27 free fermions in a polyomino of 16 squares

· · A B · ·
· C D E F ·
· G H I J K
L M N O · ·
· · · P · ·

A to P are unit squares. Spinless fermions fill the lowest 27 levels λₙ of the continuum −∇² in their union, which has hard walls. Bound each level and the total energy. Which level is sin πx sin πy?

Bounds are rounded outwards (lower ones down, upper ones up). Gaps and percentages come from the printed bounds.

With area 16, the Li–Yau bound on the sum is 2π×27²/16 ≥ 286.2. Cutting the region into rectangles, and freeing each side that isn't entirely wall, lowers every level. A rectangle's levels are π² times the sum of (half-waves/length)² along x and y:

piece | size | hard on | levels/π²
AB | 2×1 | left, right, top | (1/2)² + (1/2)² = 1/2; 1 + (1/2)² = 5/4; too high: (1/2)² + (3/2)² = 5/2
CDEGHI | 3×2 | left | (1/6)² + 0 = 1/36; (1/2)² + 0 = 1/4; (1/6)² + (1/2)² = 5/18; (1/2)² + (1/2)² = 1/2; (5/6)² + 0 = 25/36; (5/6)² + (1/2)² = 17/18; (1/6)² + 1 = 37/36; (1/2)² + 1 = 5/4; (7/6)² + 0 = 49/36; (7/6)² + (1/2)² = 29/18; (5/6)² + 1 = 61/36; (3/2)² + 0 = 9/4; too high: (1/6)² + (3/2)² = 41/18
FJ | 1×2 | bottom, top | 0 + (1/2)² = 1/4; 0 + 1 = 1; 1 + (1/2)² = 5/4; 1 + 1 = 2; 0 + (3/2)² = 9/4; too high: 1 + (3/2)² = 13/4
K | 1×1 | right, bottom, top | (1/2)² + 1 = 5/4; too high: (3/2)² + 1 = 13/4
LMN | 3×1 | left, bottom | (1/6)² + (1/2)² = 5/18; (1/2)² + (1/2)² = 1/2; (5/6)² + (1/2)² = 17/18; (7/6)² + (1/2)² = 29/18; too high: (1/6)² + (3/2)² = 41/18
OP | 1×2 | right, bottom | (1/2)² + (1/4)² = 5/16; (1/2)² + (3/4)² = 13/16; (1/2)² + (5/4)² = 29/16; too high: (3/2)² + (1/4)² = 37/16

Hard partitions raise every level:

piece | size | levels/π²
AB, JK | 2×1 | (1/2)² + 1 = 5/4; 1 + 1 = 2; (3/2)² + 1 = 13/4; too high: (1/2)² + 2² = 17/4
CDEGHIMNO | 3×3 | (1/3)² + (1/3)² = 2/9; (1/3)² + (2/3)² = 5/9; (2/3)² + (1/3)² = 5/9; (2/3)² + (2/3)² = 8/9; (1/3)² + 1 = 10/9; 1 + (1/3)² = 10/9; (2/3)² + 1 = 13/9; 1 + (2/3)² = 13/9; (1/3)² + (4/3)² = 17/9; (4/3)² + (1/3)² = 17/9; 1 + 1 = 2; (2/3)² + (4/3)² = 20/9; (4/3)² + (2/3)² = 20/9; 1 + (4/3)² = 25/9; (4/3)² + 1 = 25/9; (1/3)² + (5/3)² = 26/9; (5/3)² + (1/3)² = 26/9; (2/3)² + (5/3)² = 29/9; (5/3)² + (2/3)² = 29/9; too high: (4/3)² + (4/3)² = 32/9
F, L, P | 1×1 | 1 + 1 = 2; too high: 1 + 2² = 5

Crouzeix–Raviart levels μₙ on triangles of diameter at most h give 1/λₙ ≤ 1/μₙ + (0.1893h)² (Liu). This proves λ₃₄ ≥ 34.1, which lets the Lehmann–Goerisch method turn 33 piecewise polynomial Ritz functions into lower bounds. Level by level, there are four lower bounds and two upper ones:

n | ≥ cut | ≥ enclosing 6×5 box | ≥ Liu | ≥ Lehmann | ≤ Ritz | ≤ partitioned
1 | 0.27 | 0.66 | 1.61 | 1.62426 | 1.62427 | 2.20
2 | 2.46 | 1.49 | 3.56 | 3.58067 | 3.58069 | 5.49
3 | 2.46 | 1.85 | 4.33 | 4.35623 | 4.35625 | 5.49
4 | 2.74 | 2.67 | 6.12 | 6.15816 | 6.15818 | 8.78
5 | 2.74 | 2.86 | 6.49 | 6.52253 | 6.52255 | 10.97
6 | 3.08 | 3.82 | 8.23 | 8.28677 | 8.28679 | 10.97
7 | 4.93 | 4.04 | 9.91 | 9.98804 | 9.98806 | 12.34
8 | 4.93 | 4.64 | 9.96 | 10.04727 | 10.04731 | 12.34
9 | 4.93 | 4.78 | 10.48 | 10.55036 | 10.55038 | 14.26
10 | 6.85 | 5.96 | 12.04 | 12.13451 | 12.13455 | 14.26
11 | 8.01 | 6.02 | 13.09 | 13.17607 | 13.17609 | 18.65
12 | 9.32 | 6.59 | 13.15 | 13.24368 | 13.24370 | 18.65
13 | 9.32 | 7.24 | 14.76 | 14.86241 | 14.86243 | 19.74
14 | 9.86 | 7.41 | 15.41 | 15.52583 | 15.52587 | 19.74
15 | 10.14 | 7.93 | 16.17 | 16.27348 | 16.27350 | 19.74
16 | 12.33 | 8.43 | 17.00 | 17.16527 | 17.16530 | 19.74
17 | 12.33 | 8.78 | 17.48 | 17.61147 | 17.61149 | 19.74
18 | 12.33 | 10.14 | 19.60 | 19.73920 | 19.73921 | 19.74
19 | 12.33 | 10.26 | 19.83 | 20.04408 | 20.04416 | 21.94
20 | 13.43 | 10.40 | 20.53 | 20.70906 | 20.70909 | 21.94
21 | 15.90 | 10.70 | 22.04 | 22.26887 | 22.26896 | 27.42
22 | 15.90 | 10.96 | 23.13 | 23.40566 | 23.40578 | 27.42
23 | 16.72 | 11.44 | 23.32 | 23.62572 | 23.62587 | 28.52
24 | 17.88 | 12.33 | 24.49 | 24.74875 | 24.74894 | 28.52
25 | 19.73 | 13.17 | 25.71 | 25.98342 | 25.98371 | 31.81
26 | 22.20 | 13.42 | 27.07 | 27.38617 | 27.38658 | 31.81
27 | 22.20 | 13.82 | 27.35 | 27.64881 | 27.64923 | 32.08

Below, bracketing sums the cut and partitioned columns, and the finer Liu row and the last row sum theirs. The other rows are separate runs. Rows with a polynomial degree use Lehmann–Goerisch and Ritz, on meshes that are plain or graded towards the re-entrant corners. Liu's totals are compared with the last upper bound.

method | size | total ≥ | total ≤ | gap/upper | time
bracketing | 6 and 6 pieces | 275 | 505 | 46% | –
Liu, h = 0.35 | 724 edges | 368.5 | – | 12% | 0.1 s
Liu, h = 0.088 | 12112 edges | 412.8 | – | 0.93% | 2.8 s
degree 2 | 213 functions | no bound, as Ritz value 33 is 36.23 | 433.8 | – | 20 ms
degree 3 | 511 functions | 410.7 | 417.9 | 1.7% | 80 ms
degree 3, graded | 1123 functions | 415.4 | 417.2 | 0.43% | 0.2 s
degree 5, graded | 4971 functions | 416.6667 | 416.6690 | 0.00055% | 0.9 s

The function sin πx sin πy vanishes on every grid line, so 2π² = 19.739… is an exact level. Only the enclosure of λ₁₈ contains it, so it is that level, and simple. It has 16 nodal domains, where Courant's theorem allows 18.